Weighted clusters for the spin-1/2 ring-exchange model on the ruby lattice with the short diagonals of its hexagons, J = (0.4, 0.3, 1), K = −0.2

Spins 1/2 sit on the infinite ruby lattice with the short diagonals of its hexagons. Its 2D cell has six sites (A1 to A6), and A2(1,0) is A2 shifted by (1,0) cells. Each cell's 18 bonds form three symmetry classes:
class 1, J₁ = 0.4: A1–A2(1,0), A1–A4(1,−1), A2–A4(0,−1), A3–A5(0,−1), A3–A6(1,−1), A5–A6(1,0) (making triangles)
class 2, J₂ = 0.3: A1–A3, A1–A5, A2–A3, A2–A6, A4–A5, A4–A6 (making hexagons)
class 3, J₃ = 1: A1–A2, A1–A4, A2–A4, A3–A5, A3–A6, A5–A6 (short diagonals, making triangles)
H = Σ J Sᵢ·Sⱼ + K Σ R counts each bond once, with K = −0.2 and ħ = 1. Each cell has a term R on the rings A1–A2(1,0)–A6(1,0)–A5, A1–A3–A6(1,−1)–A4(1,−1) and A2–A3–A5(0,−1)–A4(0,−1). It is the cyclic permutation of the four spins plus its inverse. Bound the ground-state energy per site, e.

Bounds are rounded outwards (lower ones down, upper ones up). Unless stated otherwise, gaps and percentages come from the printed numbers.

Let c₁, c₂, c₃ be the means of ⟨S·S⟩ over each class and r that of ⟨R⟩ over the rings. Then e = 0.4 c₁ + 0.3 c₂ + c₃ − 0.1 r. One bond has S·S = −3/4, 1/4 at total spin 0, 1, with levels −0.3, 0.1 in class 1; −0.225, 0.075 in class 2; −0.75, 0.25 in class 3. R lies between −2 and 2. Term by term, e ≥ −0.3 − 0.225 − 0.75 − (1/2) × 0.4 = −1.4750.

Any state bounds e from above. These repeat a unit along the given cell vectors, perhaps with commuting or disjoint gates on top, so that interval arithmetic can evaluate them on the infinite lattice.
optimized unit | repeated by | e ≤
18 unentangled spins | (1,1) (1,−2) | −0.2307
one 12-site cluster | (1,0) (1,−2) | −0.3644
one 12-site cluster joined by four 3-site gates | (1,0) (1,−2) | −0.3644

For Anderson's cluster bound, spread one cell's total couplings, 2.4 for c₁, 1.8 for c₂, 6 for c₃ and −0.6 for r, over the matching terms in a cluster, to make an operator W. Averaged over its symmetry copies, ⟨W⟩ = 6e in the ground state, so e ≥ λ/6 for its lowest eigenvalue λ. The weights can be tuned, and other terms added with weights that cancel over equivalent places, since neither changes that average. These are five of 37 clusters tried with tuned weights, each the best trade-off of bound and simplicity in its size range, except IV, picked as a weaker contrast:
I, A1 with four of its six neighbours and three further sites: A1, A3, A5, A6, A2(1,0), A4(1,−1), A6(1,0), A6(1,−1)
II, A1 with its six neighbours and three further sites: A1, A3, A5, A6, A2, A4, A2(1,0), A4(1,−1), A6(1,0), A6(1,−1)
III, a class-2 bond with its eight neighbours and two further sites: A1, A3, A2, A5, A4, A6, A4(1,−1), A6(1,−1), A2(1,0), A5(0,−1), A4(0,−1), A6(1,0)
IV, a square with eight of its ten neighbours: A1, A5, A6(1,0), A2(1,0), A3, A4, A3(1,0), A4(1,0), A2, A6, A1(1,0), A5(1,0)
V, a square with eight of its ten neighbours and four further sites: A1, A5, A6(1,0), A2(1,0), A3, A4, A3(1,0), A4(1,0), A2, A6, A1(1,0), A5(1,0), A1(0,1), A2(0,1), A5(1,−1), A6(1,−1)

The table has certified lower bounds on e, with the number of free weights in brackets. The gap is from a row's best bound to the best trial state's energy, relative to 0.3394, that state's depth below the infinite-temperature energy −0.025.
cluster | sites | bonds by class | equal weights | tuned weights | added pair terms | added four-site terms | gap | seconds
I | 8 | 5+4+3 | −0.6052 | −0.5170 (4) | −0.5169 (6) | −0.5116 (12) | 43% | 0.2
II | 10 | 5+8+6 | −0.5436 | −0.4632 (8) | −0.4572 (15) | −0.4424 (116) | 23% | 2
III | 12 | 8+9+6 | −0.5048 | −0.4506 (11) | −0.4475 (24) | not run | 24% | 1
IV | 12 | 2+12+12 | −0.7127 | −0.5664 (5) | −0.5581 (6) | −0.5517 (25) | 55% | 0.8
V | 16 | 6+12+14 | −0.6507 | −0.5440 (7) | −0.5185 (19) | not run | 45% | 25
On II, tuned weights close 45% of the gap from −0.5436, added pair terms 3.3% and added four-site terms 8.3%. The 10 sites of II beat the 12 of IV by 0.1093.

Number the sites of III from 1 to 12. Each row's terms share its weight evenly.
for | terms | equal weight | mean in a ground state of that W | tuned weight
c₁ | 1–7, 2–8 | 0.6 | −0.147 | 0.921
c₁ | 1–9, 2–10 | 0.6 | −0.274 | 0.997
c₁ | 3–11, 4–12 | 0.6 | −0.366 | 0.174
c₁ | 7–9, 8–10 | 0.6 | −0.158 | 0.308
c₂ | 1–2 | 0.2 | −0.219 | 0.649
c₂ | 1–4, 2–3 | 0.4 | −0.272 | 0.906
c₂ | 3–6, 4–5 | 0.4 | 0.047 | 0.25
c₂ | 5–6 | 0.2 | −0.191 | 0.05
c₂ | 7–8 | 0.2 | −0.565 | 0.027
c₂ | 9–12, 10–11 | 0.4 | −0.528 | −0.082
c₃ | 1–3, 2–4 | 2 | 0.056 | 2.397
c₃ | 1–5, 2–6 | 2 | −0.320 | 2.175
c₃ | 3–5, 4–6 | 2 | −0.443 | 1.428
r | 1–2–8–7 | −0.2 | 0.716 | −0.268
r | 1–9–12–4, 3–2–10–11 | −0.4 | 1.020 | −0.332
Equal weights let c₃ be −0.443 on 3–5 but 0.056 on the equivalent 1–3. Tuning gives these two terms the weights 0.71 and 1.2, and both means become −0.223 in a mixture of the tuned W's lowest states. For total Sᶻ = 0, 1, 2, 3, 4, W's lowest levels are −2.7031, −2.7031, −2.6950, −2.5126, −2.3473, and no other sector goes below the least of them. With these rounded weights, interval Cholesky factorization proves W ≥ −2.7032, so e ≥ −0.4506.

That optimum still tells apart operators that the lattice makes equivalent. Added terms equalize the sets (a), (b) and (c) in turn, each the best of up to four tried, using eight of the 13 further free weights.
set | added terms | mean just before its turn | weight
(a) | S·S on 1–8, 2–7 | 0.149 | 0.09
(a) | S·S on 1–12, 2–11 | 0.111 | −0.41
(a) | S·S on 3–10, 4–9 | 0.165 | 0.32
(b) | S·S on 3–12, 4–11 | −0.104 | −0.07
(b) | S·S on 5–8, 6–7 | −0.149 | −0.05
(b) | S·S on 5–10, 6–9 | −0.035 | 0.12
(c) | S·S on 1–10, 2–9 | −0.016 | 0.11
(c) | S·S on 3–8, 4–7 | −0.049 | −0.05
(c) | S·S on 5–12, 6–11 | −0.064 | −0.12
(c) | S·S on 7–10, 8–9 | −0.003 | 0.05
(c) | S·S on 7–12, 8–11 | 0.005 | 0.01
The 15 earlier weights are now 0.98, 1.04, 0.08, 0.3, 0.78, 0.93, 0.15, −0.01, 0.03, −0.08, 2.48, 2.21, 1.31, −0.27, −0.33. With this rounding, W ≥ −2.6867, so e ≥ −0.4478, a gain of 0.0028. With unrounded weights, the three steps bring 41%, 37% and 22% of the gain. The table's −0.4475 comes from a separate certificate, with all 24 free weights tuned to seven decimals.

The best lower bound is the table's entry for II with added four-site terms, whose certificate isn't printed. So −0.4424 ≤ e ≤ −0.3644, which is 0.1337 to 0.2117 below the unentangled state's −0.2307. Diagonalizing 18 sites with periods (1,1) (1,−2) gives an uncertified −0.3974.
uncertified mean | optimum of cluster II | best trial state | difference × coefficient in e
c₁ | −0.1875 | −0.0888 | 0.0395
c₂ | −0.1401 | −0.1083 | 0.0095
c₃ | −0.2255 | −0.2484 | −0.0229
r | 0.9982 | 0.4804 | 0.0518
The last column adds up to 0.0779, which differs from cluster II's gap of 0.0780 owing to rounding.

Retuning cluster III, without added terms, at other values of K gives these bounds, beside its uncertified means:
K | e ≥ | c₁ | c₂ | c₃ | r
−0.8 | −0.8707 | −0.14 | −0.11 | −0.16 | 1.55
−0.6 | −0.7183 | −0.15 | −0.11 | −0.17 | 1.50
−0.4 | −0.5737 | −0.17 | −0.13 | −0.20 | 1.37
0 | −0.3759 | −0.20 | −0.17 | −0.24 | 0.07
0.2 | −0.4497 | −0.21 | −0.15 | −0.22 | −1.00
0.6 | −0.6904 | −0.19 | −0.17 | −0.17 | −1.31
Used as a trial state at another K, the original ground state has energy e + (0.5 r)(K + 0.2), which can't be below that row's bound. Since e ≤ −0.3644, K = 0 gives r ≥ (−0.3759 + 0.3644)/0.1 ≥ −0.115 and K = −0.8 gives r ≤ (−0.8707 + 0.3644)/(−0.3) ≤ 1.688.